BC¹⁰⁺ at a bond length of 3, lowest δ state: bounding the mean distance from the nucleus of charge 6 from both sides by a moment bootstrap

An electron moves around two fixed nuclei on the z axis: A, of charge 6, at z = −1.5, and B, of charge 5, at z = 1.5. Its distances are a from A and b from B. E is the lowest level with angular momentum 2 about the z axis. In atomic units, without the constant Coulomb energy between A and B,
  H = −∇²/2 + V, with V = −6/a − 5/b.
Take it as known from a trial state that E ≤ −3.62522. The trial state's other means are not bounds, however. The task is to bound the mean distance from the nucleus of charge 6 in the exact state, without a basis set.

Use the prolate spheroidal coordinates λ = (a + b)/3 and μ = (a − b)/3, and let p = λ² − μ², so that λ ≥ 1, −1 ≤ μ ≤ 1 and V = 2μ/(3p) − 22λ/(3p). The lowest state is unique and has no nodes beyond those that its symmetry forces, so it is χ times a function of λ and μ, where χ = (x + iy)². As ∇²χ = 0, ∇²(χf) = χΔf, where Δf = ∇²f + 2∇χ·∇f/χ. Then
  |∇λ|² = 4(λ² − 1)/(9p), |∇μ|² = 4(1 − μ²)/(9p), ∇λ·∇μ = 0, Δλ = 8λ/(3p), Δμ = −8μ/(3p).
The quantity to bound is the mean of O = 3λ/2 + 3μ/2. In the trial state, which comes from a large variational calculation, this mean is about 1.87 (computed).

Let ψ be the lowest state, ⟨X⟩ the mean of X with weight |ψ|², and g = ∇ ln(ψ/χ). For any function f, ⟨f(H − E)⟩ = 0, which after integrating by parts reads
  ⟨f|g|²/2 + f(V − E) − Δf/4⟩ = 0.
For any vector field Y, integrating by parts gives
  ⟨Y·g + div Y/2⟩ = 0,
where div includes the weight |χ|², so that div(h∇v) = ∇h·∇v + hΔv. Here Y and ∇f must stay bounded near the charges, have no jumps, and grow at most like a power, so that no boundary term is left. The bootstrap keeps a few of these identities, forgets that they come from a wave function, and allows any probability distribution of the configuration and of g that satisfies them. The bound is the most extreme mean of any allowed distribution. An identity that this distribution already satisfies can't improve it alone. One that it violates may not either, if other distributions tie with it. To prove a bound, add the identities with multipliers, so that f and Y become sums. Completing the square in g gives
  ⟨f(V − E) − Δf/4 + div Y/2 − |Y|²/(2f)⟩ ≤ 0, provided that f ≥ 0.
As f ≥ 0, this stays true with E raised to −3.62522. Call the function in these brackets U. Then if O + U ≥ C everywhere, ⟨O⟩ ≥ C, and if O − U ≤ C everywhere, ⟨O⟩ ≤ C. “Proved” means that this was verified rigorously for all configurations by Bernstein subdivision. Proved bounds are rounded outwards. Limits are for ε → 0⁺, and a vanishing probability can still add to a mean that is large there. The distributions are rounded, so they meet even the kept identities only to within about 3% of their terms.

Each round scans a list of 26 simple identities for single additions, taking each f with its matching Y. It also looks for groups, by adding all the identities up to some degree and, if they gain, dropping the least useful in turn. It sets aside additions that gain too little, are numerically doubtful, or would bring more than 6 new identities or 14 in all. Of the rest it keeps the one with the largest estimate of ln(old gap/new gap)/(n + 1), even if another has a better bound. Here n is the number of identities added, and the gap is to the trial state's mean of O. Any other additions shown are picked afterwards, and only if their bounds are worse and don't nearly tie. The tests on the distributions also come afterwards, and play no part in the choice.

First the lower bound. Start with (1) and (2):
  (1) f = 1: ⟨|g|²⟩/2 + 2⟨μ/p⟩/3 − 22⟨λ/p⟩/3 − E = 0.
  (2) Y = ∇λ: ⟨∇λ·g⟩ + 4⟨λ/p⟩/3 = 0.
With f = 0.009 and Y = 0.1∇λ, ⟨O⟩ ≥ 0.23 is proved.

Round 1. Some of the candidate identities:
  (3) Y = μ∇λ: ⟨μ∇λ·g⟩ + 4⟨λμ/p⟩/3 = 0.
  (4) Y = λ∇μ: ⟨λ∇μ·g⟩ − 4⟨λμ/p⟩/3 = 0.
  (5) f = λ: ⟨λ|g|²⟩/2 − 2⟨λ/p⟩/3 − 22⟨λ²/p⟩/3 + 2⟨λμ/p⟩/3 − E⟨λ⟩ = 0.
  (6) Y = λ∇λ: ⟨λ∇λ·g⟩ + 14⟨λ²/p⟩/9 − 2⟨1/p⟩/9 = 0.
  (7) Y = ∇μ: ⟨∇μ·g⟩ − 4⟨μ/p⟩/3 = 0.
  (8) Y = λμ∇μ: ⟨λμ∇μ·g⟩ + 2⟨λ/p⟩/9 − 14⟨λμ²/p⟩/9 = 0.
Adding identities to those kept so far would give (computed):
  (3): no gain (meaning under about 1% of what is left to gain)
  (4): ⟨O⟩ ≥ 0.58
  (5) and (6): ⟨O⟩ ≥ 0.27
  (7): ⟨O⟩ ≥ 0.49
  (8): ⟨O⟩ ≥ 1.04
Keep (8). With f = 0.7 and Y = 3∇λ − 2λμ∇μ, ⟨O⟩ ≥ 1.01 is proved.

Round 2. Some of the candidate identities:
  (9) f = μ: ⟨μ|g|²⟩/2 + 2⟨μ/p⟩/3 − 22⟨λμ/p⟩/3 + 2⟨μ²/p⟩/3 − E⟨μ⟩ = 0.
  (10) Y = μ∇μ: ⟨μ∇μ·g⟩ + 2⟨1/p⟩/9 − 14⟨μ²/p⟩/9 = 0.
Adding identities to those kept so far would give (computed):
  (3), (4), (5), (6), (9) and (10): ⟨O⟩ ≥ 1.65
  (7): ⟨O⟩ ≥ 1.15
  (4): ⟨O⟩ ≥ 1.17
  (5) and (6): ⟨O⟩ ≥ 1.11
Keep (3), (4), (5), (6), (9) and (10). Leaving one of them out would give, for example (computed):
  (3), (4), (5), (9) and (10) alone: ⟨O⟩ ≥ 1.53
  (3), (5), (6), (9) and (10) alone: ⟨O⟩ ≥ 1.25
With f = 2.283 + 0.565λ − 2.34μ and Y = (7.74 + 3λ − 8μ)∇λ + (3.5λ − 8μ − 0.5λμ)∇μ, ⟨O⟩ ≥ 1.64 is proved.
The allowed distribution with the smallest ⟨O⟩ is about this one (computed), which no wave function has:
  probability 0.777 at λ = 1.5, μ = −0.58 (1.4 from A), with g = −3.76∇λ − 2.3∇μ
  probability 0.18 at λ = 1.27, μ = 0.27 (1.5 from B), with g = −3.96∇λ − 0.89∇μ
  probability 0.025 at λ = 1.4, μ = −1 (on the axis, 0.60 from A), with g = −3.68∇λ − 2.51∇μ
  probability 0.018 at λ = 4.6, μ = 1 (on the axis, 5.4 from B), with g = −5.33∇λ − 2.28∇μ
  probability 0.004ε at λ = 1/ε + 1, μ = 1 (far away, on the axis, on the side of B), with g = −5.31∇λ − 5.31∇μ

Round 3. Some of the candidate identities, tested on this distribution with E = −3.62522:
  (7) as above.
    Here the left side is −0.318 + 0.305 ≈ −0.013.
  (11) Y = λμ∇λ: ⟨λμ∇λ·g⟩ + 14⟨λ²μ/p⟩/9 − 2⟨μ/p⟩/9 = 0.
    Here the left side is 0.546 − 0.795 + 0.051 ≈ −0.198.
  (12) f = λ²: ⟨λ²|g|²⟩/2 + 2⟨1/p⟩/9 − 14⟨λ²/p⟩/9 − 22⟨λ³/p⟩/3 + 2⟨λ²μ/p⟩/3 − E⟨λ²⟩ = 0.
    Here the left side tends to +∞.
  (13) f = λμ: ⟨λμ|g|²⟩/2 + 2⟨λμ²/p⟩/3 − 22⟨λ²μ/p⟩/3 − E⟨λμ⟩ = 0.
    Here the left side is −1.13 + 0.17 + 3.75 − 2.04 ≈ 0.75.
  (14) Y = λ²∇μ: ⟨λ²∇μ·g⟩ − 4⟨λ²μ/p⟩/3 = 0.
    Here the left side is −0.689 + 0.682 ≈ −0.007.
  (15) Y = μ²∇λ: ⟨μ²∇λ·g⟩ + 4⟨λμ²/p⟩/3 = 0.
    Here the left side is −0.378 + 0.342 ≈ −0.036.
Adding identities to those kept so far would give (computed):
  (7), (11) and (12): ⟨O⟩ ≥ 1.791
  (11) and (13): ⟨O⟩ ≥ 1.702
  (14): no gain
  (15): ⟨O⟩ ≥ 1.668
  (7): ⟨O⟩ ≥ 1.663
Keep (7), (11) and (12). Leaving one of them out would give, for example (computed):
  (7) and (12) alone: ⟨O⟩ ≥ 1.709
  (7) and (11) alone: ⟨O⟩ ≥ 1.670
With f = 6.067 − 1.4λ − 3.396μ + 0.2λ² and Y = (18.02 − λ − 9.4μ − λμ)∇λ + (7 − 0.7λ − 14μ + 0.24λμ)∇μ, ⟨O⟩ ≥ 1.789 is proved.
One more round was tried, but did not end in a better proved bound.

Now the upper bound. Start with (1) and (2).
No bound is found with these alone, so the search first adds (5) and (10).
With f = 4.06 + 0.42λ and Y = 16∇λ − 14μ∇μ, ⟨O⟩ ≤ 2.69 is proved.
The allowed distribution with the largest ⟨O⟩ is about this one (computed), which no wave function has:
  probability 0.65 at λ = 1.76, μ = 0.53 (1.8 from B), with g = −3.33∇λ + 1.55∇μ
  probability 0.35 at λ = 1.31, μ = −0.61 (1.1 from A), with g = −3.47∇λ − 1.85∇μ
  probability 0.046ε at λ = 1/ε + 1, μ = 1 (far away, on the axis, on the side of B), with g = 0

Round 1. Some of the candidate identities, tested on this distribution with E = −3.62522:
  (7) as above.
    Here the left side is −0.0201 + 0.0487 ≈ 0.0286.
  (9) as above.
    Here the left side is 0.299 − 0.024 − 0.053 + 0.108 + 0.475 ≈ 0.805.
  (6) as above.
    Here the left side is −1.64 + 1.81 − 0.11 ≈ 0.06.
  (15) as above.
    Here the left side is −0.308 + 0.321 ≈ 0.013.
  (4) as above.
    Here the left side is 0.0251 − 0.0095 ≈ 0.0156.
  (3) as above.
    Here the left side is −0.204 + 0.010 ≈ −0.194.
Adding identities to those kept so far would give (computed):
  (7): no gain
  (6) and (9): ⟨O⟩ ≤ 2.31
  (15): ⟨O⟩ ≤ 2.67
  (4): no gain
  (3): ⟨O⟩ ≤ 2.56
Keep (6) and (9). Leaving one of them out would give, for example (computed):
  (6) alone: ⟨O⟩ ≤ 2.55
  (9) alone: ⟨O⟩ ≤ 2.51
With f = 1.51 + 1.75λ + 0.27μ and Y = (5.5 + 6λ)∇λ − 11μ∇μ, ⟨O⟩ ≤ 2.33 is proved.
The allowed distribution with the largest ⟨O⟩ is about this one (computed), which no wave function has:
  probability 0.481 at λ = 1.56, μ = 0.54 (1.5 from B), with g = −3.39∇λ + 1.35∇μ
  probability 0.45 at λ = 1.39, μ = −0.55 (1.3 from A), with g = −3.65∇λ − 1.59∇μ
  probability 0.069 at λ = 3.2, μ = −1 (on the axis, 3.3 from A), with g = −3.61∇λ − 1.61∇μ

Round 2. Some of the candidate identities, tested on this distribution with E = −3.62522:
  (16) f = μ²: ⟨μ²|g|²⟩/2 − 2⟨1/p⟩/9 + 14⟨μ²/p⟩/9 − 22⟨λμ²/p⟩/3 + 2⟨μ³/p⟩/3 − E⟨μ²⟩ = 0.
    Here the left side is 0.72 − 0.11 + 0.24 − 1.78 − 0.01 + 1.25 ≈ 0.31.
  (15) as above.
    Here the left side is −0.378 + 0.323 ≈ −0.055.
  (11) as above.
    Here the left side is 0.265 − 0.116 + 0.008 ≈ 0.157.
  (7) as above.
    Here the left side is −0.0407 + 0.0508 ≈ 0.0101.
  (3) as above.
    Here the left side is 0.0784 − 0.0611 ≈ 0.0173.
Adding identities to those kept so far would give (computed):
  (15) and (16): ⟨O⟩ ≤ 2.17
  (11): ⟨O⟩ ≤ 2.30
  (7): no gain
  (3): ⟨O⟩ ≤ 2.29
Keep (15) and (16). Leaving one of them out would give, for example (computed):
  (15) alone: ⟨O⟩ ≤ 2.28
  (16) alone: ⟨O⟩ ≤ 2.23
With f = 1.04 + 1.99λ + 0.27μ + 1.2μ² and Y = (4.06 + 7λ + 3μ²)∇λ − 11μ∇μ, ⟨O⟩ ≤ 2.18 is proved.
The allowed distribution with the largest ⟨O⟩ is about this one (computed), which no wave function has:
  probability 0.432 at λ = 1.39, μ = 0.35 (1.6 from B), with g = −3.5∇λ + 0.95∇μ
  probability 0.42 at λ = 1.47, μ = −0.6 (1.3 from A), with g = −3.64∇λ − 1.56∇μ
  probability 0.11 at λ = 2.74, μ = −0.02 (4.1 from A), with g = −3.58∇λ − 0.034∇μ
  probability 0.038 at λ = 1.79, μ = −1 (on the axis, 1.2 from A), with g = −3.54∇λ − 1.99∇μ

Round 3. Some of the candidate identities, tested on this distribution with E = −3.62522:
  (7) as above.
    Here the left side is −0.0153 + 0.0985 ≈ 0.0832.
  (17) Y = μ²∇μ: ⟨μ²∇μ·g⟩ + 4⟨μ/p⟩/9 − 16⟨μ³/p⟩/9 = 0.
    Here the left side is −0.026 − 0.033 + 0.102 ≈ 0.043.
  (3) as above.
    Here the left side is 0.204 − 0.162 ≈ 0.042.
  (13) as above.
    Here the left side is −0.66 + 0.13 + 1.45 − 0.85 ≈ 0.07.
  (11) as above.
    Here the left side is 0.333 − 0.309 + 0.016 ≈ 0.040.
  (4) as above.
    Here the left side is −0.030 + 0.162 ≈ 0.132.
Adding identities to those kept so far would give (computed):
  (11) and (13): ⟨O⟩ ≤ 2.13
  (3), (7) and (17): ⟨O⟩ ≤ 2.05
  (4): ⟨O⟩ ≤ 2.11
  (7): ⟨O⟩ ≤ 2.11
  (3): ⟨O⟩ ≤ 2.13
Keep (3), (7) and (17). Leaving one of them out would give, for example (computed):
  (7) and (17) alone: ⟨O⟩ ≤ 2.11
  (3) and (7) alone: ⟨O⟩ ≤ 2.11
With f = 2.666 + 1.23λ + 3.5μ + 0.6μ² and Y = (9.65 + 4λ + 11μ + 0.9μ²)∇λ + (2 − 10.3μ − 8μ²)∇μ, ⟨O⟩ ≤ 2.059 is proved.
The allowed distribution with the largest ⟨O⟩ is about this one (computed), which no wave function has:
  probability 0.642 at λ = 1.64, μ = −0.38 (1.9 from A), with g = −3.54∇λ − 1.38∇μ
  probability 0.21 at λ = 1.52, μ = 0.57 (1.4 from B), with g = −3.31∇λ + 0.96∇μ
  probability 0.079 at λ = 1.74, μ = −1 (on the axis, 1.1 from A), with g = −3.42∇λ − 2.26∇μ
  probability 0.069 at λ = 1, μ = −0.57 (between A and B, 0.65 from A), with g = −3.66∇λ − 2.52∇μ
  probability 0.035ε at λ = 1/ε + 1, μ = 1 (far away, on the axis, on the side of B), with g = −3.25∇λ

Round 4. Some of the candidate identities, tested on this distribution with E = −3.62522:
  (11) as above.
    Here the left side is 0.400 − 0.458 + 0.030 ≈ −0.028.
  (18) f = μ³: ⟨μ³|g|²⟩/2 − 2⟨μ/p⟩/3 + 8⟨μ³/p⟩/3 − 22⟨λμ³/p⟩/3 + 2⟨μ⁴/p⟩/3 − E⟨μ³⟩ = 0.
    Here the left side is −0.228 + 0.089 − 0.139 + 0.584 + 0.044 − 0.319 ≈ 0.031.
  (19) Y = μ³∇λ: ⟨μ³∇λ·g⟩ + 4⟨λμ³/p⟩/3 = 0.
    Here the left side is 0.119 − 0.106 ≈ 0.013.
  (13) as above.
    Here the left side is −0.82 + 0.14 + 2.16 − 1.30 ≈ 0.18.
Adding identities to those kept so far would give (computed):
  (11): no gain
  (11) and (13): ⟨O⟩ ≤ 2.013
  (18) and (19): ⟨O⟩ ≤ 1.956
Keep (18) and (19). Leaving one of them out would give, for example (computed):
  (18) alone: ⟨O⟩ ≤ 2.047
  (19) alone: ⟨O⟩ ≤ 2.045
With f = 3.908 + 1.93λ + 4.16μ + 2μ² + 1.7μ³ and Y = (13.77 + 6.9λ + 13μ + 5.8μ² + 7μ³)∇λ + (4.9 − 14.5μ − 10μ²)∇μ, ⟨O⟩ ≤ 1.96 is proved.

Together, 1.789 ≤ ⟨O⟩ ≤ 1.96.